The critical coupling of a well with an algebraic tail in three dimensions

(a) A particle in three dimensions has H = p² − λv, with ħ = 1, v = y³(1 + y/2) and y = 1/(1 + r²). Enclose the coupling λ₁ above which it has a negative level with angular momentum ℓ = 1.
(b) As in (a), with v = y³(1 + y).
(c) As in (a), with v = y³(1 + 3y).

Bounds are rounded outwards (lower ones down, upper ones up). Gaps and percentages come from the rounded numbers as printed.

(a) Writing ψ = rYf(r), with Y a spherical harmonic, makes f a radial function in 5 dimensions, with ∇²f = f″ + 4f′/r and weight r⁴. Below, f, g, h and both sides of the rule for −∇² carry an unwritten factor y^(3/2), which gives the zero-energy decay. Let G invert f ↦ −∇²f; here −∇² takes yⁿ to (4n + 6)[(n + 5/2)yⁿ⁺² − nyⁿ⁺¹]. Then 1/λ₁ is the top eigenvalue of the positive Birman–Schwinger operator K = Gv. The trace of K is ∫rv dr/3 = 1/9, so λ₁ ≥ 9.

For f > 0 and g = Kf, −∇²g = vf, so Barta's inequality and the Rayleigh quotient of g give inf f/g ≤ λ₁ ≤ ∫vfg/∫vg². Integrals use ∫yⁿ⁺¹/∫yⁿ = (2n + 1)/(2(n + 3)) with that factor squared and the weight, in units of ∫y².

With f = 1, vf = y³ + y⁴/2 and g = (1/1890)h, where h = 44 + 66y + 15y².
  (44 + 66y + 15y²)(f/g − 15) = 1230 − 990y − 225y² = (1 − y)(1215 + 225y) + 15 ≥ 0
  ∫vfh = 22 + 77/3 + 9 + 495/512 = 88525/1536
  ∫vh² = 968 + 5929/3 + 6435/4 + 79497/128 + 57915/512 + 32175/4096 = 65066485/12288
So λ₁ ≥ 15 and λ₁ ≤ 1890·(88525/1536)/(65066485/12288) < 20.6.

So 15.0 ≤ λ₁ ≤ 20.6, a gap of 28% of λ₁ itself. Numerically (uncertified) λ₁ ≈ 20.24. On the same scale the lower bounds 9.0 and 15.0 miss it by 56% and 26%, and the upper by 1.8%.

(b) The trace of K is ∫rv dr/3 = 5/36, so λ₁ ≥ 36/5 = 7.2.

With f = 1, vf = y³ + y⁴ and g = (1/945)h, where h = 26 + 39y + 15y².
  (26 + 39y + 15y²)(f/g − 59/5) = 3191/5 − 2301y/5 − 177y² = (1 − y)(3186/5 + 177y) + 1 ≥ 0
  ∫vfh = 13 + 455/24 + 81/8 + 495/256 = 33805/768
  ∫vh² = 338 + 2366/3 + 12987/16 + 114543/256 + 66495/512 + 32175/2048 = 15552745/6144
So λ₁ ≥ 59/5 = 11.8 and λ₁ ≤ 945·(33805/768)/(15552745/6144) < 16.44.

So 11.80 ≤ λ₁ ≤ 16.44, a gap of 29% of λ₁ itself. Numerically (uncertified) λ₁ ≈ 16.130. On the same scale the lower bounds 7.20 and 11.80 miss it by 55% and 27%, and the upper by 1.9%.

(c) The trace of K is ∫rv dr/3 = 1/4, so λ₁ ≥ 4.

With f = 1, vf = y³ + 3y⁴ and g = (1/315)h, where h = 14 + 21y + 15y².
  (14 + 21y + 15y²)(f/g − 25/4) = 455/2 − 525y/4 − 375y²/4 = (1 − y)(225 + 375y/4) + 5/2 ≥ 0
  ∫vfh = 7 + 147/8 + 117/8 + 1485/256 = 11725/256
  ∫vh² = 98 + 343 + 7875/16 + 106029/256 + 100815/512 + 96525/2048 = 3259185/2048
So λ₁ ≥ 25/4 = 6.25 and λ₁ ≤ 315·(11725/256)/(3259185/2048) < 9.07.

So 6.25 ≤ λ₁ ≤ 9.07, a gap of 32% of λ₁ itself. Numerically (uncertified) λ₁ ≈ 8.866. On the same scale the lower bounds 4.00 and 6.25 miss it by 55% and 30%, and the upper by 2.3%.